Two-sided bounds on the π ionization energies of 4-(dimethylamino)pyridine

4-(Dimethylamino)pyridine, C₇H₁₀N₂, has the SMILES CN(C)c1ccncc1, whose order numbers its heavy atoms. Its heavy atoms are held planar, with these (x, y, z) in Å and their images under x → −x and y → −y: C1 (0, −1.26, 1.85), N2 (0, 0, 1.12), C4 (0, 0, −0.25), C5 (0, 1.20, −1.00), C6 (0, 1.13, −2.39), N7 (0, 0, −3.11), H on C1 (−0.89, −1.86, 1.62), H on C1 (0, −1.05, 2.92). The other hydrogens lie on the outer bisectors, with C–H = 1.09 Å. π means odd in x. Ĥ is the Coulomb Hamiltonian of 8 of its 12 valence π electrons (58 electrons in all are frozen) in 8 orbitals: π₃² π₄² π₅² π₆² of Hartree–Fock (RHF) in 6-31G, and the lowest 4 of the 5 virtual π combinations closest to the STO-3G space. Its rounded integrals define a finite-basis problem, not the continuum one. Energies are in eV, with totals counted from E(RHF) = −379.616 Eh. The Fock levels are π₃ −14.46 (22% on N7), π₄ −11.84 (27% on N2), π₅ −9.36 (27% each on C5 and C9), π₆ −8.24 (33% on N2), π₇ 6.07 (36% on C4), π₈ 6.25 (27% each on C6 and C8), π₉ 12.12 (19% on C4) and π₁₀ 17.41 (53% on H). Percentages are uncertified weights of orbitals on atoms (all H together) and, below, of vectors in excitations i → a of the RHF determinant (only the largest are listed).

ψ is the lowest of 900 ¹A₁ states (in C₂v). Bound the vertical ionization energies I₁ ≤ I₂ ≤ …, counted within each symmetry, to ²B₁ and ²A₂ states of C₇H₁₀N₂⁺ in the same orbitals, with trial spaces of up to n + 1 holes and n particles (1h, 2h1p, …) and sharp floors under higher levels. Bounds are rounded outwards. Widths are taken from the printed bounds; other table entries, intermediate steps and diagnostics use unrounded values.

As exceptions, the intervals for I + ε and comparisons between bounds come from the printed numbers. In the tables, the Ritz value θ₁ is an upper bound, and so is rounded up.

A converged Temple bound fixes ψ's energy at −1.8712. Counted from there, Ritz values θ_j are upper bounds on I_j. Let W be the Gram matrix of their residuals, with W₁₁ = σ₁². Let β_m be level m + 1, rounded down after an untimed diagonalization and proved by a Cholesky factorization, so that I_(m+1) ≥ β_m. If θ_m < β_m, the eigenvalues of the m×m matrix θ_j δ_jk − W_jk/√((β_m − θ_j)(β_m − θ_k)) are lower bounds on I₁ to I_m (Lehmann; Temple for m = 1).

²B₁ has 1182 states, beginning with 87% π₆ hole, 75% π₄ hole, 60% π₃ hole and 35% π₅ π₆ → π₈, and β₁ = 10.93, β₂ = 12.76 and β₃ = 14.34. The bare π₆ hole has θ = 8.242 + 1.871, and 28% of its variance is from 2h1p terms; its largest part is 12% π₅² π₆ → π₈². At 3h2p, θ₁ = 7.970, θ₂ = 11.174, W₁₁ = 5.070, W₂₂ = 6.926 and |W₁₂| = 0.6690. Temple gives I₁ ≥ 7.970 − 5.070/(10.93 − 7.970) ≈ 6.25. For m = 2 the diagonal is 7.970 − 5.070/4.790 = 6.91 and 11.174 − 6.926/1.586 = 6.81, and the coupling 0.6690/√(4.790×1.586) = 0.243, so I₁ ≥ 6.61 and I₂ ≥ 7.10.
space | size | ms | θ₁ | σ₁ | I₁ ≥ (m = 1) | I₁ ≥ (m = 2) | I₁ ≥ (m = 3) | I₂ without β₁ | I₃ without β₂
1h | 3 | 4 | 10.12 | 6.54 | −42.20 | – | – | ≤ 13.72 | ≤ 16.34
2h1p | 35 | 3 | 9.26 | 5.58 | −9.39 | −125 | – | [0.53, 12.53] | ≤ 14.40
3h2p | 209 | 5 | 7.98 | 2.25 | 6.25 | 6.61 | 7.14 | [8.12, 11.18] | [9.07, 13.00]
4h3p | 591 | 21 | 7.88 | 1.46 | 7.17 | 7.39 | 7.53 | [10.21, 11.00] | [11.55, 12.82]
5h4p | 976 | 95 | 7.829 | 0.304 | 7.798 | 7.809 | 7.813 | [10.880, 10.936] | [12.686, 12.771]
6h5p | 1148 | 160 | 7.8270 | 0.153 | 7.8194 | 7.8222 | 7.8233 | [10.9228, 10.9322] | [12.7588, 12.7687]
At 3h2p, m = 3 is 2.1 times as tight as Temple.

²A₂ has 1170 states, beginning with 87% π₅ hole, 43% π₅ π₆ → π₇, 40% π₅ π₆ → π₇ and 38% π₅² → π₈, and β₁ = 14.73, β₂ = 15.69 and β₃ = 15.84. The bare π₅ hole has θ = 9.363 + 1.871, and 29% of its variance is from 2h1p terms; its largest part is 8.4% π₃ π₅ → π₇. At 2h1p, Temple gives I₁ ≥ 10.396 − 5.161²/(14.73 − 10.396) ≈ 4.25.
space | size | ms | θ₁ | σ₁ | I₁ ≥ (m = 1) | I₁ ≥ (m = 2) | I₁ ≥ (m = 3)
1h | 1 | 1 | 11.24 | 6.03 | 0.83 | – | –
2h1p | 33 | 3 | 10.40 | 5.16 | 4.25 | – | –
3h2p | 203 | 4 | 9.34 | 1.89 | 8.67 | −37.28 | –
4h3p | 585 | 21 | 9.26 | 1.05 | 9.05 | 9.03 | −18.79
5h4p | 964 | 96 | 9.2351 | 0.185 | 9.2288 | 9.2295 | 9.2291
6h5p | 1136 | 160 | 9.2346 | 0.0538 | 9.2339 | 9.2340 | 9.2340
At 4h3p, m = 3 is 130 times looser than Temple.

The best bounds, including those from β, compare with Koopmans' theorem (ε is the Fock level, as rounded) as follows, for the distinct tabulated levels enclosed to within 2 eV:
state | largest part | I | width/I | Koopmans' −ε | I + ε
1 ²B₁ | 87% π₆ hole | [7.8233, 7.8270] | 0.047% | 8.24 | [−0.4167, −0.4130]
1 ²A₂ | 87% π₅ hole | [9.2340, 9.2346] | 0.0065% | 9.36 | [−0.1260, −0.1254]
2 ²B₁ | 75% π₄ hole | [10.93, 10.9322] | 0.020% | 11.84 | [−0.9100, −0.9078]
3 ²B₁ | 60% π₃ hole | [12.76, 12.7687] | 0.068% | 14.46 | [−1.7000, −1.6913]